Choosing moments to bound the energy of a C₁₀H₁₀ hydrocarbon with one pentagon in the Hubbard model

The molecule is C₁₀H₁₀, with the SMILES C=CC(=C)C1=CC(=C)C=C1. Its 10 carbons, numbered in that order, have one π orbital each, and the 10 bonds are 1–2–3–4, 5–6–7–8, 9–10, 3–5, 5–10 and 7–9. The Hamiltonian is H = −t Σ hᵢⱼ + U Σ nᵢ↑nᵢ↓, where hᵢⱼ = Σσ (c†ᵢσ cⱼσ + h.c.) hops along a bond. Here t = 1 and U = 4, so energies are in units of t.

E₀ is the lowest energy of this finite lattice model with 10 π electrons. Which of 10 families of constraints raise a lower bound on it most?

Bounds are rounded outwards (lower ones down, upper ones up), and in the table of candidates, shares between 1.5% and 2% are rounded down. Unless stated otherwise, gaps and percentages come from the printed numbers.

The Hückel levels are −2.281, −1.718, −1, −0.712, −0.460, 0.234, 0.636, 1.343, 1.843 and 2.114, so 10 free electrons close a shell below a gap of 0.694, at a total of −12.34. With the interaction, the best determinant found, which breaks spin symmetry with |n↑ − n↓| up to 0.88, gives E₀ ≤ −4.282, and a Lanczos vector of spin 0 over 63,504 determinants gives E₀ ≤ −5.577. Their difference, 1.295, serves as the correlation energy.

A ground state makes the matrix ⟨A†B⟩ positive semidefinite for A, B in any list of operators, and has ⟨A†(Σnᵢ − 10)⟩ = 0, so the least ⟨H⟩ under these conditions is a lower bound. The first list has 1, cᵢσ, nᵢ, nᵢ↑nᵢ↓, cᵢ↑cᵢ↓, the spins Sᵢ and their adjoints. Averaging over spin rotations leaves 335 unknown moments, and the bound is −12.201. No state has the optimal moments found. They make atom 2 empty, single and double with probabilities p₀ = 0.000, p₁ = 1.000 and p₂ = 0.000, for which Cauchy–Schwarz limits √(⟨h₁₂⟩² + ⟨h₂₃⟩²) to √(8p₁)(√p₀ + √p₂) = 0.00, yet they have √(1.819² + 0.817²) = 1.99.

At atom 3 the equations of motion are
  [c₃↑, H] = −c₂↑ − c₄↑ − c₅↑ + 4n₃↓c₃↑,
  [n₃↓c₃↑, H] = 4n₃↓c₃↑ − (n₃↓c₂↑ − S⁻₃c₂↓ + c†₂↓c₃↑c₃↓) − (n₃↓c₄↑ − S⁻₃c₄↓ + c†₄↓c₃↑c₃↓) − (n₃↓c₅↑ − S⁻₃c₅↓ + c†₅↓c₃↑c₃↓).
They suggest some of these 10 candidates, each taken together with adjoints, spin-rotated images and i ↔ j:
- Hubbard operators: nᵢ↓cᵢ↑ on the 10 atoms
- bond hops: c†ᵢσ cⱼσ′ on the 10 bonds
- bond pairs: cᵢσ cⱼσ′ on the 10 bonds
- spin-dressed electrons: Sᶻᵢcⱼ↑ + S⁻ᵢcⱼ↓ on the 10 bonds
- pair-dressed holes: c†ⱼ↓cᵢ↑cᵢ↓ on the 10 bonds
- spin twists: Sᵢ×Sⱼ on the 10 bonds
- spin-dressed Hubbard operators: Sᶻᵢ(nⱼ↓ − ½)cⱼ↑ + S⁻ᵢ(nⱼ↑ − ½)cⱼ↓ on the 10 bonds
- distant charge dressings: nᵢcₖ↑ on the 13 pairs i, k two bonds apart
- distant pair dressings: c†ₖ↓cᵢ↑cᵢ↓ on the 13 pairs i, k two bonds apart
- two-site density matrices: ρ ⪰ 0 on the 10 bonds

Each round tries every candidate left. The table gives the share of the remaining gap that it closes, and the best is kept. A row ends when its family is kept. We stop after six rounds. Figures for sets whose bounds aren't printed use unrounded values.

candidate | round 1 | round 2 | round 3 | round 4 | round 5 | round 6
Hubbard operators | 86%
bond hops | 82% | 3% | 15% | 10% | 5% | 6%
bond pairs | 58% | 0% | 0% | 0% | 0% | 0%
spin-dressed electrons | 0% | 59%
pair-dressed holes | 55% | 7% | 5% | 3% | 1.9% | 7%
spin twists | 0% | 0% | 17% | 21%
spin-dressed Hubbard operators | 0% | 28% | 21%
distant charge dressings | 5% | 4% | 1.8% | 2% | 2% | 2%
distant pair dressings | 1.5% | 2% | 1.9% | 2% | 3% | 4%
two-site density matrices | 44% | 0% | 0.2% | 19% | 7%

round | added | moments | largest block | seconds for the kept set | E₀ ≥ | gap/correlation energy
1 | Hubbard operators | 470 | 20 | 0.2 | −6.536 | 74%
2 | spin-dressed electrons | 957 | 40 | 1 | −5.966 | 30%
3 | spin-dressed Hubbard operators | 1648 | 60 | 3.7 | −5.884 | 24%
4 | spin twists | 1680 | 60 | 3.7 | −5.819 | 19%
5 | two-site density matrices | 1680 | 60 | 3.6 | −5.802 | 17%
6 | pair-dressed holes | 2705 | 80 | 12 | −5.787 | 16%

The spin-dressed electrons work together with the Hubbard operators: they raise the bound by under 0.001 in round 1, but by 0.570 in round 2. Once the Hubbard operators are in, the gain from bond hops falls from 5.432 to 0.032. Leaving one family out of the final set multiplies its gap by 6.1 (Hubbard operators), 3.0 (spin-dressed electrons), 1.39 (spin-dressed Hubbard operators), 1.10 (spin twists), 1.13 (two-site density matrices) and 1.07 (pair-dressed holes).

Here are some uncertified moments of the optima found, beside the trial state's. Spin correlations are left out where the energy needn't fix them yet.

moment | round 1 | round 2 | round 6 | trial state
⟨n₁⟩ | 1.001 | 0.998 | 1.000 | 1.000
⟨n₂⟩ | 0.999 | 0.998 | 1.000 | 1.000
⟨n₃⟩ | 0.995 | 0.996 | 0.999 | 0.999
⟨n₄⟩ | 1.001 | 0.998 | 1.000 | 1.000
⟨n₅⟩ | 1.002 | 1.006 | 1.005 | 1.003
⟨n₁↑n₁↓⟩ | 0.062 | 0.068 | 0.074 | 0.074
⟨n₂↑n₂↓⟩ | 0.093 | 0.095 | 0.099 | 0.097
⟨n₃↑n₃↓⟩ | 0.108 | 0.113 | 0.119 | 0.117
⟨n₄↑n₄↓⟩ | 0.052 | 0.060 | 0.067 | 0.071
⟨n₅↑n₅↓⟩ | 0.107 | 0.116 | 0.121 | 0.120
⟨h₁₂⟩ | 1.255 | 1.279 | 1.313 | 1.325
⟨h₂₃⟩ | 0.862 | 0.758 | 0.697 | 0.654
⟨h₃₄⟩ | 1.114 | 1.125 | 1.155 | 1.214
⟨h₃₅⟩ | 0.795 | 0.781 | 0.773 | 0.672
⟨h₅₆⟩ | 0.977 | 1.025 | 1.041 | 1.199
⟨S₁·S₂⟩ | – | −0.545 | −0.546 | −0.558
⟨S₂·S₃⟩ | – | −0.246 | −0.158 | −0.140
⟨S₃·S₄⟩ | – | −0.448 | −0.441 | −0.473
⟨S₃·S₅⟩ | – | −0.253 | −0.191 | −0.140

The mean occupations per one-electron orbital, each rounded on its own, are:

level | round 1 | round 2 | round 6 | trial state
−2.281 | 1.911 | 1.881 | 1.879 | 1.846
−1.718 | 1.860 | 1.824 | 1.818 | 1.787
−1.000 | 1.692 | 1.685 | 1.681 | 1.656
−0.712 | 1.548 | 1.613 | 1.611 | 1.666
−0.460 | 1.388 | 1.442 | 1.448 | 1.570
0.234 | 0.748 | 0.627 | 0.647 | 0.491
0.636 | 0.457 | 0.387 | 0.375 | 0.370
1.343 | 0.189 | 0.221 | 0.224 | 0.243
1.843 | 0.114 | 0.170 | 0.172 | 0.204
2.114 | 0.093 | 0.149 | 0.145 | 0.167

With the multipliers checked in interval arithmetic, the families kept give −5.787 ≤ E₀ ≤ −5.577. For other values of U, here is the bracket with the first list and Hubbard operators, and the share of it that one more family closes.

U | 1 | 2 | 8 | 16
E₀ ≤ | −10.025 | −8.152 | −3.186 | −1.659
E₀ ≥ | −10.185 | −8.641 | −4.233 | −2.376
bond hops | 0.1% | 2% | 3% | 2%
bond pairs | 0% | 0% | 0% | 0%
spin-dressed electrons | 62% | 62% | 62% | 67%
pair-dressed holes | 15% | 10% | 5% | 2%
spin twists | 0% | 0% | 0% | 0%
spin-dressed Hubbard operators | 19% | 20% | 51% | 67%
distant charge dressings | 16% | 9% | 1% | 0.1%
distant pair dressings | 12% | 6% | 1% | 0.1%
two-site density matrices | 0% | <0.1% | 0% | 0%